Bounds on BeHe₂⁶⁺ (line with spacings R and 3R/2, R = 1 bohr) carried over from other molecules

Two electrons move in the continuum around fixed nuclei: Be, He(1) and He(2) lie on a line in that order, with spacings R and 3R/2, where R = 1. In atomic units Ĥ = h₁ + h₂ + 1/r₁₂, with h = −∇²/2 − 4/r_Be − 2/r_He(1) − 2/r_He(2). Energies omit the nuclear repulsion, 8/1 + 4/1.5 + 8/2.5 ≈ 13.867. The point group is C∞v, of whose rotations about the z axis only multiples of 45° are used to sort the states. How well do certified results for other charges and sizes bound the energy E of its lowest singlet and triplet, with no new integral?

Bounds are rounded outwards (lower ones down, upper ones up), with L/κ and its weighted sum rounded down. Percentages come from the printed numbers.

Let another molecule have the certified lower bound L, and fit on some of these centres when enlarged κ times. Scaling gives κT − ΣZ/r + 1/r₁₂ ≥ L/κ with its charges Z, where T is the kinetic energy. From a library of solved molecules of comparable charge and size, a linear program picks some, with weights w that use no more repulsion than Ĥ has (Σw ≤ 1), and leave a share t = 1 − Σwκ ≥ 0 of T. If charges totalling z are still missing, they and tT are bounded like a hydrogenic atom, which costs z²/t for singlets and 5z²/(8t) for triplets. Then E is at least Σ wL/κ less that cost. Each row names a molecule, its charges and the centres that it is put on, and κ is the first two centres' distance here over that in the molecule (rounded up if irrational).

singlets of diatomics | L | κ | Z at Be | Z at He(1) | Z at He(2) | L/κ | w
Be₂⁶⁺ (4, 4) on Be, He(1) | −23.854 | 1/1 = 1 | 4 | 4 | 0 | −23.854 | 0.5
Be₂⁶⁺ (4, 4) on Be, He(2) | −18.805 | 2.5/2.5 = 1 | 4 | 0 | 4 | −18.805 | 0.5
weighted sum |  | 1 | 4 | 2 | 2 | −21.3295 | 1

No charge is missing, so E ≥ −21.3295.

singlets of up to three centres | L | κ | Z at Be | Z at He(1) | Z at He(2) | L/κ | w
BeLiH⁶⁺ (4, 1, 3) on Be, He(1), He(2) | −18.119 | 1/1 = 1 | 4 | 1 | 3 | −18.119 | 0.5
BeLiH⁶⁺ (4, 3, 1) on Be, He(1), He(2) | −21.083 | 1/1 = 1 | 4 | 3 | 1 | −21.083 | 0.5
weighted sum |  | 1 | 4 | 2 | 2 | −19.6010 | 1

No charge is missing, so E ≥ −19.6010. From above, the library's best singlet trial function for this shape, that of BeHeH⁵⁺ (4, 2, 1) on Be, He(1), He(2), with κ = 1, has T ≤ 13.282, 1/r₁₂ ≤ 2.119 and Σ1/r ≥ 7.185 at Be, 2.228 at He(1) and 0.830 at He(2), so E ≤ 13.282 + (2.119 − 4·7.185 − 2·2.228 − 2·0.830) ≤ −19.455.

triplets of diatomics | L | κ | Z at Be | Z at He(1) | Z at He(2) | L/κ | w
Be₂⁶⁺ (4, 4) on Be, He(1) | −22.842 | 1/1 = 1 | 4 | 4 | 0 | −22.842 | 0.5
Be₂⁶⁺ (4, 4) on Be, He(2) | −18.805 | 2.5/2.5 = 1 | 4 | 0 | 4 | −18.805 | 0.5
weighted sum |  | 1 | 4 | 2 | 2 | −20.8235 | 1

No charge is missing, so E ≥ −20.8235.

triplets of up to three centres | L | κ | Z at Be | Z at He(1) | Z at He(2) | L/κ | w
Li₂He⁶⁺ (3, 3, 2) on Be, He(1), He(2) | −15.733 | 1/1 = 1 | 3 | 3 | 2 | −15.733 | 0.5
BHeH⁶⁺ (5, 1, 2) on Be, He(1), He(2) | −19.183 | 1/1 = 1 | 5 | 1 | 2 | −19.183 | 0.5
weighted sum |  | 1 | 4 | 2 | 2 | −17.4580 | 1

No charge is missing, so E ≥ −17.4580. From above, the library's best triplet trial function for this shape, that of BeHeH⁵⁺ (4, 2, 1) on Be, He(1), He(2), with κ = 1, has T ≤ 11.618, 1/r₁₂ ≤ 0.931 and Σ1/r ≥ 5.078 at Be, 3.334 at He(1) and 1.067 at He(2), so E ≤ 11.618 + (0.931 − 4·5.078 − 2·3.334 − 2·1.067) ≤ −16.565.

Solving this system directly shows the losses. In brackets is each bound's distance from the direct upper bound, relative to the ionization energy (the ion's ground energy, from a separate trial function, less this level's upper bound: −10.867 + 19.461 = 8.594 for ¹Σ⁺, −10.867 + 16.607 = 5.740 for ³Σ⁺):

spin | direct enclosure | direct, without electron repulsion | carried lower bounds | carried upper bound
singlet | [−19.4611986, −19.4611817] | −21.738 (26%) | −21.3295 (22%), −19.6010 (1.6%) | −19.455 (0.072%)
triplet | [−16.607853, −16.607619] | −17.529 (16%) | −20.8235 (73%), −17.4580 (15%) | −16.565 (0.74%)

The carried bounds alone put the triplet at least 1.9970 above the singlet.